Temple's inequality by Wick ordering in two dimensions

(a) A particle in two dimensions has H = −∇² + V with V = x⁴/4 + y⁴/5 − x²y + 4x² (ħ²/2m = 1). E₀ is its lowest energy. Enclose E₀ from the mean and variance of H in a Gaussian.
(b) As in (a), with V = x⁴/4 + y⁴/5 − x²y + 4x² + 4y².

Bounds are rounded outwards (lower ones down, upper ones up), and energy variances are rounded up. Gaps and percentages come from the rounded numbers as printed.

(a) The ground state is unchanged by every reversal of coordinates that keeps V; let E₁ be the next such level. With V₀ = 64x²/25 + 16y²/25,
  V − V₀ = (1/4)(x² − 4y²/5 + 32/25)² + (1/25)(y² − 8/5)² + (2/5)(xy − 5x/4)² + 7x²/40 − 64/125
V₀'s first such excited state is the one that grows as y times its Gaussian, at 8/5 + 4/5 + 8/5 = 4, so E₁ ≥ 4 − 64/125 > 17/5 = ρ. If E₁ ≥ ρ, then (H − E₀)(H − ρ) ≥ 0, so a state of mean energy η < ρ and variance σ² gives Temple's bounds η − σ²/(ρ − η) ≤ E₀ ≤ η.

If a Gaussian φ² gives x the variance α, the Wick powers :x²: = x² − α, :x³: = x³ − 3αx and :x⁴: = x⁴ − 6αx² + 3α² are orthogonal, with ⟨(:xⁿ:)²⟩ = n!αⁿ. Mixed powers are their products. In them, the constant term of Hφ/φ is η and the rest gives σ².

Take φ = e^(−x² − y²/2), with variances (1/4, 1/2). Then
  Hφ/φ = x⁴/4 + y⁴/5 − x²y − y² + 3
    = (1/4):x⁴: + (1/5):y⁴: − :x²y: + (3/8):x²: − (2/5):y²: − (1/4):y: + 863/320
  σ² = (1/4)²(3/32) + (1/5)²(3/2) + (1/16) + (3/8)²(1/8) + (2/5)²(1/2) + (1/4)²(1/2) ≤ 0.258
with 31% of that from :y²:. So η = 863/320 and E₀ ≥ 863/320 − 0.258/(17/5 − 863/320) > 2.329.

Take φ = e^(−21x²/20 − 9y²/20), with variances (5/21, 5/9). Then
  Hφ/φ = x⁴/4 + y⁴/5 − x²y − 41x²/100 − 81y²/100 + 3
    = (1/4):x⁴: + (1/5):y⁴: − :x²y: − (37/700):x²: − (43/300):y²: − (5/21):y: + 14183/5292
  σ² = (1/4)²(5000/64827) + (1/5)²(5000/2187) + (250/3969) + (37/700)²(50/441) + (43/300)²(50/81) + (5/21)²(5/9) ≤ 0.204
with 45% of that from :y⁴:. So η = 14183/5292 and E₀ ≥ 14183/5292 − 0.204/(17/5 − 14183/5292) > 2.396.

So 2.396 ≤ E₀ ≤ 2.681, a gap of 11% of the zero-point energy. Numerically (uncertified) E₀ ≈ 2.6349. On the same scale the lower bounds 2.329 and 2.396 miss it by 12% and 9.1%, and the upper bounds 2.697 and 2.681 by 2.4% and 1.7%.

(b) With V₀ = 9x²/4 + 4y²,
  V − V₀ = (1/4)(x² − 2y²/3)² + 4y⁴/45 + (1/3)(xy − 3x/2)² + x²
V₀'s first such excited state is the one that grows as y times its Gaussian, at 3/2 + 2 + 4 = 15/2, so E₁ ≥ 15/2 = ρ.

Take φ = e^(−x² − y²), with variances (1/4, 1/4). Then
  Hφ/φ = x⁴/4 + y⁴/5 − x²y + 4
    = (1/4):x⁴: + (1/5):y⁴: − :x²y: + (3/8):x²: + (3/10):y²: − (1/4):y: + 1307/320
  σ² = (1/4)²(3/32) + (1/5)²(3/32) + (1/32) + (3/8)²(1/8) + (3/10)²(1/8) + (1/4)²(1/4) ≤ 0.0854
with 37% of that from :x²y:. So η = 1307/320 and E₀ ≥ 1307/320 − 0.0854/(15/2 − 1307/320) > 4.0593.

Take φ = e^(−21x²/20 − 21y²/20), with variances (5/21, 5/21). Then
  Hφ/φ = x⁴/4 + y⁴/5 − x²y − 41x²/100 − 41y²/100 + 21/5
    = (1/4):x⁴: + (1/5):y⁴: − :x²y: − (37/700):x²: − (87/700):y²: − (5/21):y: + 11999/2940
  σ² = (1/4)²(5000/64827) + (1/5)²(5000/64827) + (250/9261) + (37/700)²(50/441) + (87/700)²(50/441) + (5/21)²(5/21) ≤ 0.0505
with 53% of that from :x²y:. So η = 11999/2940 and E₀ ≥ 11999/2940 − 0.0505/(15/2 − 11999/2940) > 4.0665.

So 4.0665 ≤ E₀ ≤ 4.0813, a gap of 0.36% of the zero-point energy. Numerically (uncertified) E₀ ≈ 4.07504. On the same scale the lower bounds 4.0593 and 4.0665 miss it by 0.39% and 0.21%, and the upper bounds 4.0844 and 4.0813 by 0.23% and 0.15%.